Effective mass along ∇x from the ground state's density, in a square lattice with plane group p4gm

In the infinite continuum, H = −∇² + (∇²√ρ)/√ρ has ground state √ρ, where

ρ = 1 + 0.2 C₁ + 0.15 C₂
C₁ = cos 2x + cos 2y
C₂ = sin 4x sin y − sin x sin 4y

For small k along ∇x the lowest band is φ|k|². Bound φ = m/m*, which is also a mean-field condensate's superfluid fraction at this density.

Bounds are rounded outwards (lower ones down, upper ones up). Percentages come from the printed numbers.

For periodic u, the state √ρ exp(iκ(x + u)) has energy κ²J, where J = ⟨ρ|∇(x + u)|²⟩ is a mean over the cell. The best u is exact to order κ², so φ = min J. Subdividing the cell proves 0.4 ≤ ρ ≤ 1.42, so φ ≥ 0.4. By Cauchy–Schwarz, any conserved current also gives a lower bound. A uniform one gives φ ≥ 1/⟨1/ρ⟩ ≥ 0.93, and straight streamlines (Leggett) the mean of each line's harmonic mean, φ ≥ 0.96. At fixed x, ρ averages to 1 + 0.2 cos 2x, so the best u(x) gives the harmonic mean of that, φ ≤ 0.980.

Any u has a residual r = ∇·ρ∇(x + u), and correcting it would lower J by exactly ⟨r (−∇·ρ∇)⁻¹ r⟩. Replacing ρ there by its extremes puts the minimum between J − R/0.4 and J − R/1.42, where R = ⟨r (−∇²)⁻¹ r⟩. These 18 waves are needed, with −∇²f = tf:

wave | t | mean square
f₁ = sin 2x | 4 | 1/2
f₂ = cos 4x sin y | 17 | 1/4
f₃ = cos x sin 4y | 17 | 1/4
f₄ = cos 2x sin y | 5 | 1/4
f₅ = cos x sin 2y | 5 | 1/4
f₆ = sin 2x cos 2y | 8 | 1/4
f₇ = sin 4x | 16 | 1/2
f₈ = sin 3x cos 3y | 18 | 1/4
f₉ = cos 4x sin 3y | 25 | 1/4
f₁₀ = cos 3x sin 4y | 25 | 1/4
f₁₁ = sin 5x cos 3y | 34 | 1/4
f₁₂ = sin 3x cos 5y | 34 | 1/4
f₁₃ = cos 6x sin y | 37 | 1/4
f₁₄ = cos x sin 6y | 37 | 1/4
f₁₅ = sin 5x cos 5y | 50 | 1/4
f₁₆ = sin 8x | 64 | 1/2
f₁₇ = sin 8x cos 2y | 68 | 1/4
f₁₈ = sin 2x cos 8y | 68 | 1/4

∇x·∇C₁ = −2 f₁ and ∇x·∇C₂ = 4 f₂ − f₃. So u = 0 has r = −0.4 f₁ + 0.6 f₂ − 0.15 f₃ and R = 0.4²×(1/2)/4 + 0.6²×(1/4)/17 + 0.15²×(1/4)/17 ≈ 0.02563, giving 0.935 ≤ φ ≤ 0.982, which gains nothing from below. Next vary u in f₁, f₂ and f₃.

−∇·(C₁∇f₁) = 4 f₆ + 4 f₇
−∇·(C₂∇f₁) = −f₃ − 2 f₄ + 3 f₁₀ − 6 f₁₃
−∇·(C₁∇f₂) = −(15/2) f₂ + (9/2) f₄ + (19/2) f₉ + (25/2) f₁₃
−∇·(C₂∇f₂) = (9/4) f₈ − (17/4) f₁₁ − (17/4) f₁₂ + (25/4) f₁₅ + 8 f₁₆ − (17/2) f₁₇
−∇·(C₁∇f₃) = (15/2) f₃ + (9/2) f₅ + (19/2) f₁₀ + (25/2) f₁₄
−∇·(C₂∇f₃) = −(1/2) f₁ + (9/4) f₈ + (17/4) f₁₁ − (17/4) f₁₂ − (25/4) f₁₅ + (17/2) f₁₈

With coefficients c₁, c₂ and c₃, J = 1 + 0.4 c₁ − 0.3 c₂ + 0.075 c₃ + 2 c₁² − 0.075 c₁c₃ + 3.875 c₂² + 4.625 c₃². Near its minimum, u = −0.1 f₁ + 0.04 f₂ − 0.01 f₃ has J ≈ 0.97384 and
r = −0.00075 f₁ − 0.02 f₂ + 0.02 f₃ − 0.066 f₄ + 0.009 f₅ + 0.08 f₆ + 0.08 f₇ − 0.010125 f₈ − 0.076 f₉ + 0.064 f₁₀ + 0.031875 f₁₁ + 0.019125 f₁₂ − 0.19 f₁₃ + 0.025 f₁₄ − 0.046875 f₁₅ − 0.048 f₁₆ + 0.051 f₁₇ + 0.01275 f₁₈.
Then R ≈ 0.00103 (its largest parts being 24% from f₁₃, 21% from f₄ and 19% from f₇), so 0.9712 ≤ φ ≤ 0.9732. The best u has the symmetry of ∇x·∇ρ, and all such waves up to a cutoff give:

symmetrized waves in u | J ≤ | φ ≥ | φ ≤ | width/(1 − φ) | time
14 with t ≤ 17 | 0.97318 | 0.97207 | 0.97287 | 2.9% | 1 ms
32 with t ≤ 40 | 0.97273 | 0.97253 | 0.97268 | 0.55% | 1 ms
71 with t ≤ 89 | 0.972637 | 0.972621 | 0.972633 | 0.044% | 5 ms
158 with t ≤ 200 | 0.97262870 | 0.97262857 | 0.97262867 | 0.00037% | 2 ms

So 1.02814160 ≤ m*/m ≤ 1.02814171. Second order in ρ − 1 gives 1 − 0.02563, which is provably too high, by about 6.4% of 1 − φ.

Changing the modulation gives:

ρ | second order | certified φ
1 + 0.1 C₁ + 0.075 C₂ | 0.9936 | [0.9934, 0.9935]
1 − 0.1 C₁ − 0.075 C₂ | 0.9936 | [0.9935, 0.9936]
1 + 0.15 C₂ | 0.9944 | [0.9943, 0.9944]
1 + 0.2 C₁ | 0.9800 | [0.9795, 0.9796]